Anticommutation bounds for Ising bonds with mixed axes on a triangle between two hexagons

With Pauli matrices X, Y, Z on 15 sites, H is the sum of
XᵢXⱼ on i–j = 1–6, 2–3, 4–5, 7–12, 8–9, 10–11
ZᵢZⱼ on i–j = 1–2, 1–3, 1–5, 2–13, 3–4, 3–5, 4–14, 5–6, 6–15, 7–8, 7–9, 7–11, 8–13, 9–10, 9–11, 10–14, 11–12, 12–15
Bound its lowest eigenvalue E₀.

Bounds, including those on the stars' eigenvalues, are rounded outwards (lower ones down, upper ones up). Percentages come from the printed bounds.

The 24 terms alone give E₀ ≥ −24×1 = −24. If strings P anticommute in pairs, (Σ cP)² = Σ c². Split H into such groups, and add up their minima:
  X₁X₆ + Z₆Z₁₅ ≥ −√2
  X₂X₃ + Z₂Z₁₃ ≥ −√2
  X₄X₅ + Z₄Z₁₄ ≥ −√2
  X₇X₁₂ + Z₁₂Z₁₅ ≥ −√2
  X₈X₉ + Z₈Z₁₃ ≥ −√2
  X₁₀X₁₁ + Z₁₀Z₁₄ ≥ −√2
  the 12 terms left, one by one, ≥ −12
So E₀ ≥ −6×√2 − 12×1 ≥ −20.486.

Halving some terms between two groups does better:
  0.5X₁X₆ + Z₁Z₂ ≥ −√1.25
  0.5X₁X₆ + Z₆Z₁₅ ≥ −√1.25
  0.5X₂X₃ + Z₁Z₃ ≥ −√1.25
  0.5X₂X₃ + Z₃Z₄ ≥ −√1.25
  0.5X₄X₅ + Z₁Z₅ ≥ −√1.25
  0.5X₄X₅ + Z₅Z₆ ≥ −√1.25
  0.5X₇X₁₂ + Z₇Z₉ ≥ −√1.25
  0.5X₇X₁₂ + Z₁₂Z₁₅ ≥ −√1.25
  0.5X₈X₉ + Z₈Z₁₃ ≥ −√1.25
  0.5X₈X₉ + Z₉Z₁₁ ≥ −√1.25
  0.5X₁₀X₁₁ + Z₉Z₁₀ ≥ −√1.25
  0.5X₁₀X₁₁ + Z₁₀Z₁₄ ≥ −√1.25
  the 6 terms left, one by one, ≥ −6
So E₀ ≥ −12×√1.25 − 6×1 ≥ −19.417.

Or split H into stars, each with half of each of one site's bonds. Their lowest eigenvalues are at least −1.582 for {1,3,5,7,9,11}, −1.119 for {2,4,6,8,10,12} and −1 for {13,14,15}, so E₀ ≥ −19.206.

From above, take a stabilizer state with Z₁Z₂ = Z₁Z₃ = Z₂Z₁₃ = Z₃Z₄ = Z₃Z₅ = Z₄Z₁₄ = Z₅Z₆ = Z₆Z₁₅ = Z₇Z₈ = Z₇Z₉ = Z₈Z₁₃ = Z₉Z₁₀ = Z₉Z₁₁ = Z₁₁Z₁₂ = −1. Then Z₁₀Z₁₄ = Z₁Z₂·Z₁Z₃·Z₂Z₁₃·Z₃Z₄·Z₄Z₁₄·Z₇Z₈·Z₇Z₉·Z₈Z₁₃·Z₉Z₁₀ = −1, Z₁₂Z₁₅ = Z₁Z₂·Z₁Z₃·Z₂Z₁₃·Z₃Z₅·Z₅Z₆·Z₆Z₁₅·Z₇Z₈·Z₇Z₉·Z₈Z₁₃·Z₉Z₁₁·Z₁₁Z₁₂ = −1, Z₁Z₅ = Z₁Z₃·Z₃Z₅ = +1 (frustrated) and Z₇Z₁₁ = Z₇Z₉·Z₉Z₁₁ = +1 (frustrated). The other 6 terms average 0, as each anticommutes with one of these (X₁X₆ with Z₁Z₂, X₂X₃ with Z₁Z₂, X₄X₅ with Z₃Z₄, X₇X₁₂ with Z₇Z₈, X₈X₉ with Z₇Z₈, X₁₀X₁₁ with Z₉Z₁₀). So E₀ ≤ −16×1 + 2×1 = −14.

A Lanczos vector on 32,768 states certifies E₀ ≤ −14.86443. Relative to that upper bound, the groups are 31% off, the stars 29% and the stabilizer state 5.8%. A moment bound minimizes ⟨H⟩ requiring only ⟨O†O⟩ ≥ 0, for O in the span of 1 and:
  the 45 single Paulis (21 moments after symmetry): E₀ ≥ −21.001, 41% off
  the 24 terms, knowing only which anticommute (Lovász): E₀ ≥ −18.974, 28% off
  the terms, with their true products (46 moments): E₀ ≥ −15.382, 3.5% off
  + all strings on a site or bond (124 moments, 0.1 s): E₀ ≥ −15.113, 1.7% off
  + products of touching terms (251 moments, 0.2 s): E₀ ≥ −14.8663, 0.013% off
  + products of any two terms (1398 moments, 11 s): E₀ ≥ −14.86444, <0.001% off

Uncertified means of each type of term:
term | Lovász | last relaxation | a ground state
XX | −0.316 | −0.288 | −0.288
ZZ | −0.949 | −0.730 | −0.730